Shooting with a truncated series for a quadratic-plus-quartic potential in three dimensions

(a) A particle in three dimensions has H = −∇² + V with V = r⁴/20 + r²/4 (ħ²/2m = 1). E₀ is its lowest energy. Enclose E₀ with a few terms of a Taylor series.
(b) E₀ is its lowest energy with angular momentum ℓ = 1. The rest is as in (a).
(c) E₀ is its lowest energy with angular momentum ℓ = 2. The rest is as in (a).

(a) The ground state has no node, so work among radial states. Here ∇²ψ = ψ″ + 2ψ′/r, with weight r².

Solve (H − E)Pφ = 0 by a series P = Σcₙrⁿ with c₀ = 1, and cut it off, leaving (H − E)Pφ = Rφ. If P > 0 and R ≥ 0, Barta's inequality gives E₀ ≥ E. If R ≤ 0 up to a first zero of P, then Pφ cut off there is a trial state, and E₀ ≤ E.

With E = 19/10 and φ = e^(−r²/4), n(n + 1)cₙ = (n − 12/5)cₙ₋₂ + (1/20)cₙ₋₆. So c₂ = (−2/5)/6 = −1/15, c₄ = (−8/75)/20 = −2/375 and c₆ = (−12/625 + 1/20)/42 = 11/15000. Stopping there,
  P = 11r⁶/15000 − 2r⁴/375 − r²/15 + 1 = (r² − 11)²(11r²/15000 + 1/121) + 767r⁴/302500 + 1453r²/55000 > 0
  R = 11r¹⁰/300000 − r⁸/3750 + 29r⁶/37500 = (11/300000)r⁶(r² − 40/11)² + 119r⁶/412500 ≥ 0
so E₀ ≥ 19/10 = 1.9.

With E = 2 and φ = e^(−r²/2), n(n + 1)cₙ = (2n − 3)cₙ₋₂ − (3/4)cₙ₋₄ + (1/20)cₙ₋₆. So c₂ = 1/6, c₄ = (5/6 − 3/4)/20 = 1/240 and c₆ = (3/80 − 1/8 + 1/20)/42 = −1/1120. Stopping there,
  P(6) = 1 + 6 + 27/5 − 1458/35 < 0
  −R = r¹⁰/22400 − 59r⁸/67200 + 43r⁶/6720 = (1/22400)r⁶(r² − 59/6)² + 1679r⁶/806400 ≥ 0 up to r = 6
so E₀ ≤ 2.

So 1.900 ≤ E₀ ≤ 2.000, a gap of 5.1% of the zero-point energy. Numerically (uncertified) E₀ ≈ 1.9505. On the same scale the lower bound misses it by 2.6%, and the upper by 2.5%.

(b) Writing ψ = rYf(r), with Y a spherical harmonic, makes f a radial function in 5 dimensions, with ∇²f = f″ + 4f′/r and weight r⁴.

With E = 13/4 and φ = e^(−r²/2), n(n + 3)cₙ = (2n − 9/4)cₙ₋₂ − (3/4)cₙ₋₄ + (1/20)cₙ₋₆. So c₂ = (7/4)/10 = 7/40 and c₄ = (161/160 − 3/4)/28 = 41/4480. Stopping there,
  P = 41r⁴/4480 + 7r²/40 + 1 > 0
  R = 41r⁸/89600 + 169r⁶/89600 + 143r⁴/17920 ≥ 0
so E₀ ≥ 13/4 = 3.25.

With E = 4 and φ = e^(−r²/2), n(n + 3)cₙ = (2n − 3)cₙ₋₂ − (3/4)cₙ₋₄ + (1/20)cₙ₋₆. So c₂ = 1/10 and c₄ = (1/2 − 3/4)/28 = −1/112. Stopping there,
  P(5) = 1 + 5/2 − 625/112 < 0
  −R = r⁸/2240 − 131r⁶/11200 + 59r⁴/560 = (1/2240)r⁴(r² − 131/10)² + 6439r⁴/224000 ≥ 0 up to r = 5
so E₀ ≤ 4.

So 3.25 ≤ E₀ ≤ 4.00, a gap of 22% of the height above the bottom of the well. Numerically (uncertified) E₀ ≈ 3.451. On the same scale the lower bound misses it by 5.8%, and the upper by 16%.

(c) Writing ψ = r²Yf(r), with Y a spherical harmonic, makes f a radial function in 7 dimensions, with ∇²f = f″ + 6f′/r and weight r⁶.

With E = 19/4 and φ = e^(−r²/2), n(n + 5)cₙ = (2n − 7/4)cₙ₋₂ − (3/4)cₙ₋₄ + (1/20)cₙ₋₆. So c₂ = (9/4)/14 = 9/56 and c₄ = (225/224 − 3/4)/36 = 19/2688. Stopping there,
  P = 19r⁴/2688 + 9r²/56 + 1 > 0
  R = 19r⁸/53760 + 7r⁶/2560 + 103r⁴/53760 ≥ 0
so E₀ ≥ 19/4 = 4.75.

With E = 6 and φ = e^(−r²/2), n(n + 5)cₙ = (2n − 3)cₙ₋₂ − (3/4)cₙ₋₄ + (1/20)cₙ₋₆. So c₂ = 1/14 and c₄ = (5/14 − 3/4)/36 = −11/1008. Stopping there,
  P(5) = 1 + 25/14 − 6875/1008 < 0
  −R = 11r⁸/20160 − 79r⁶/6720 + 57r⁴/560 = (11/20160)r⁴(r² − 237/22)² + 3791r⁴/98560 ≥ 0 up to r = 5
so E₀ ≤ 6.

So 4.75 ≤ E₀ ≤ 6.00, a gap of 25% of the height above the bottom of the well. Numerically (uncertified) E₀ ≈ 5.075. On the same scale the lower bound misses it by 6.4%, and the upper by 18%.